Heat-bath dynamics of a binary source with two bits of memory

A doubly infinite stationary sequence of bits continues with a 1 after 00, 01, 10 and 11 with probabilities 3/4, 1/4, 1/3 and 3/4. At rate 1 each site is redrawn given all the others. Bound the generator's gap Δ in equilibrium.

All bounds are rounded outwards (lower ones down, upper ones up), and net rates are rounded down. The percentage width comes from the printed bounds.

Minus the generator is H = Σhᵢ, with projectors hᵢ = 1 − (conditional average over site i). In each context, with a dot for that site, the odds of 0:1 are
1:24 in 00·00
1:4 in 00·01 10·00
3:1 in 00·10 01·00
1:3 in 00·11 11·00
18:1 in 01·01 10·10
4:1 in 01·10
4:9 in 01·11 11·10
3:2 in 10·01
2:1 in 10·11 11·01
4:81 in 11·11

Path coupling gives Δ ≥ κ if a one-site difference between two copies always heals faster, by κ, than it spreads. It spreads to a neighbour at the difference of that neighbour's two flip rates. The worst contexts, one for each net rate:
context | healing rate | spreading rates at offsets −2,−1,1,2 | net
0011·1110 | 1 | 1/2, 158/247, 158/255, 32/65 | −1.26
1000·0011 | 1 | 2/5, 71/100, 71/95, 5/12 | −1.28
0101·0111 | 1 | 32/65, 71/95, 158/255, 5/12 | −1.28
0011·1100 | 1 | 1/2, 158/247, 158/247, 1/2 | −316/247
1100·0011 | 1 | 5/12, 71/95, 71/95, 5/12 | −757/570
So it fails.

On 2 free sites (in parentheses) between fixed ones, the slowest blocks of H are
00(00,01,10,11)00: [[192,−96,−96,0], [−4,29,0,−25], [−4,0,29,−25], [0,−75,−75,150]]/100, eigenvalues 0, 29/100, 171/100, 2
00(00,01,10,11)01 (and 1 more with this spectrum): [[3344,−1520,−1824,0], [−380,855,0,−475], [−76,0,176,−100], [0,−1425,−1800,3225]]/1900, characteristic polynomial x(x − 2)(9500x² − 19000x + 4459), eigenvalues 0, 0.272, 1.73, 2
01(00,01,10,11)10: [[26,−13,−13,0], [−234,405,0,−171], [−234,0,405,−171], [0,−76,−76,152]]/247, eigenvalues 0, 89/247, 405/247, 2
01(00,01,10,11)11 (and 1 more with this spectrum): [[22/57,−1/3,−1/19,0], [−2/3,53/39,0,−9/13], [−18/19,0,3069/1615,−81/85], [0,−4/13,−4/85,392/1105]], eigenvalues 0, 0.370, 1.63, 2
10(00,01,10,11)01: [[152,−76,−76,0], [−19,24,0,−5], [−19,0,24,−5], [0,−90,−90,180]]/95, eigenvalues 0, 24/95, 166/95, 2

On 3 free sites, the slowest blocks of H are
00(000,001,010,011,100,101,110,111)10 (and 1 more with this spectrum): [[201/100,−1/4,−4/5,0,−24/25,0,0,0], [−3/4,23/10,0,−3/4,0,−4/5,0,0], [−1/5,0,13/20,−1/5,0,0,−1/4,0], [0,−1/4,−4/5,9/5,0,0,0,−3/4], [−1/25,0,0,0,69/475,−1/19,−1/19,0], [0,−1/5,0,0,−18/19,2272/1235,0,−9/13], [0,0,−3/4,0,−18/19,0,2361/988,−9/13], [0,0,0,−1/4,0,−4/13,−4/13,45/52]], eigenvalues 0, 0.276, 0.619, 1.56, 1.88, …
01(000,001,010,011,100,101,110,111)01 (and 1 more with this spectrum): eigenvalues 0, 0.278, 0.759, 1.41, 1.73, …
10(000,001,010,011,100,101,110,111)01: [[14592,−4560,−5472,0,−4560,0,0,0], [−1140,4845,0,−1425,0,−2280,0,0], [−228,0,828,−300,0,0,−300,0], [0,−4275,−5400,11575,0,0,0,−1900], [−1140,0,0,0,4845,−2280,−1425,0], [0,−3420,0,0,−3420,7980,0,−1140], [0,0,−5400,0,−4275,0,11575,−1900], [0,0,0,−3800,0,−4560,−3800,12160]]/5700, eigenvalues 0, 0.233, 0.708, 1.50, 1.71, …

The transfer matrix on 00, 01, 10, 11 is [[3,9,0,0], [0,0,9,3], [8,4,0,0], [0,0,3,9]]/12. From (x − 1)(48x³ − 3x − 10) = 0 its top eigenvalue is 1, with left vector (8, 9, 9, 9) and right (1, 1, 1, 1). So P(000) = 2/35, P(001) = 6/35, P(010) = 27/140, P(011) = 9/140, P(100) = 6/35, P(101) = 3/35, P(110) = 9/140, P(111) = 27/140.

Upper bounds. A test function Σₓe^(ikx)uₓ gives Δ ≤ f/S, its Dirichlet form over its variance, per site. Below, [w] is 1 where the string w occurs and 0 elsewhere. For u = [111] at k = 0, f sums probability × rate × |change|² over one direction of each move that contributes: 00(1→0)11 9/280 × 1/4 × 1; 10(1→0)11 9/560 × 2/3 × 1; 01(1→0)10 27/2240 × 4/5 × 1; 01(1→0)11 81/2240 × 4/13 × 4; 11(1→0)00 9/280 × 1/4 × 1; 11(1→0)01 9/560 × 2/3 × 1; 11(1→0)10 81/2240 × 4/13 × 4; 11(1→0)11 243/2240 × 4/85 × 9. S is the Fourier sum of the covariances at all distances, and both come from unrounded values. The best few distinct bounds from each length of string, with k the best multiple of π/2 or π/3 for each u:
u | mean | covariance at distance 0, 1, … | k | S | f | Δ ≤
[0] | 17/35 | 306/1225, −9/1225, 69/4900 | 0 | 0.411 | 0.134 | 0.327
[00] | 8/35 | 216/1225, 6/1225, −93/2450 | 2π/3 | 0.311 | 0.0972 | 0.313
[11] | 9/35 | 234/1225, 621/4900, 0.0785 | 0 | 0.863 | 0.212 | 0.246
[010] | 27/140 | 0.156, −729/19600, 27/2450 | 2π/3 | 0.271 | 0.0915 | 0.338
[111] | 27/140 | 0.156, 1053/9800, 0.0713 | 0 | 0.7486 | 0.1821 | 0.244
[1111] | 81/560 | 0.124, 0.0876, 0.0604, 0.0401 | 0 | 0.6324 | 0.1649 | 0.261
Optimizing u on 3, 4, 5, 7, 9 sites (4, 8, 16, 64, 256 parameters, 0.7 s) gives Δ ≤ 0.221, 0.213, 0.211, 0.209, 0.208 at k = 0.

Lower bounds. Let εₘ be the least nonzero level of m consecutive terms with the worst fixed boundary. Terms more than 2 apart commute, so their products are ≥ 0, and ‖h‖ ≤ 1. Squaring the block and adding its translates, as Knabe did, then gives Δ ≥ (mεₘ − 2²)/(m − 2), which no length below makes positive. More flexibly, a semidefinite program makes Σᵢⱼhᵢhⱼ/(m − |i − j|) − γΣhᵢ/m + Y⊗1 − 1⊗Y ≥ 0 on the block, where Y acts on the excited states of m − 1 terms, within each class of strings that they connect. Over all translates Y cancels and only distant products are missing, so H² ≥ γH and Δ ≥ γ.
m | largest matrix | εₘ ≥ | that boundary | unknowns in Y | γ | seconds
3 | 8 | 0.2333 | 10…01 | 96 | 0.125 | 0.1
4 | 16 | 0.2375 | 01…01 | 448 | 0.153 | 0.2
5 | 32 | 0.2119 | 00…01 | 1920 | 0.176 | 3
6 | 64 | 0.2008 | 10…01 | 7936 | 0.190 | 102
7 | 128 | 0.2064 | 01…01 | – | not run | 0.1
8 | 256 | 0.2020 | 00…01 | – | not run | 0.7

What mattered at m = 5. Each version of that inequality is limited by a worst block state (uncertified), whose products at distance 0, 1, … add up to about the best γ, in units of its energy. With Y = 0 it has 20, 24, 12, 24, 20% of its energy on successive terms, whereas Y forces equal shares.
version | % of its energy in the leading contexts | products by distance | γ
Y = 0 | 00·01: 23, 10·00: 23, 01·01: 13, 10·10: 13, the rest: 28 | 1.000, −0.817, −0.218, 0.010, 0.002 | none
no products beyond distance 2 | 11·11: 14, 01·01: 13, 10·10: 13, 00·00: 10, the rest: 50 | 1.000, −0.689, −0.172 | 0.138
full | 11·11: 18, 01·11: 10, 11·10: 10, 10·11: 9, the rest: 53 | 1.000, −0.587, −0.259, 0.015, 0.007 | 0.176

So 0.190 ≤ Δ ≤ 0.208, a width of 8.7% of the upper bound.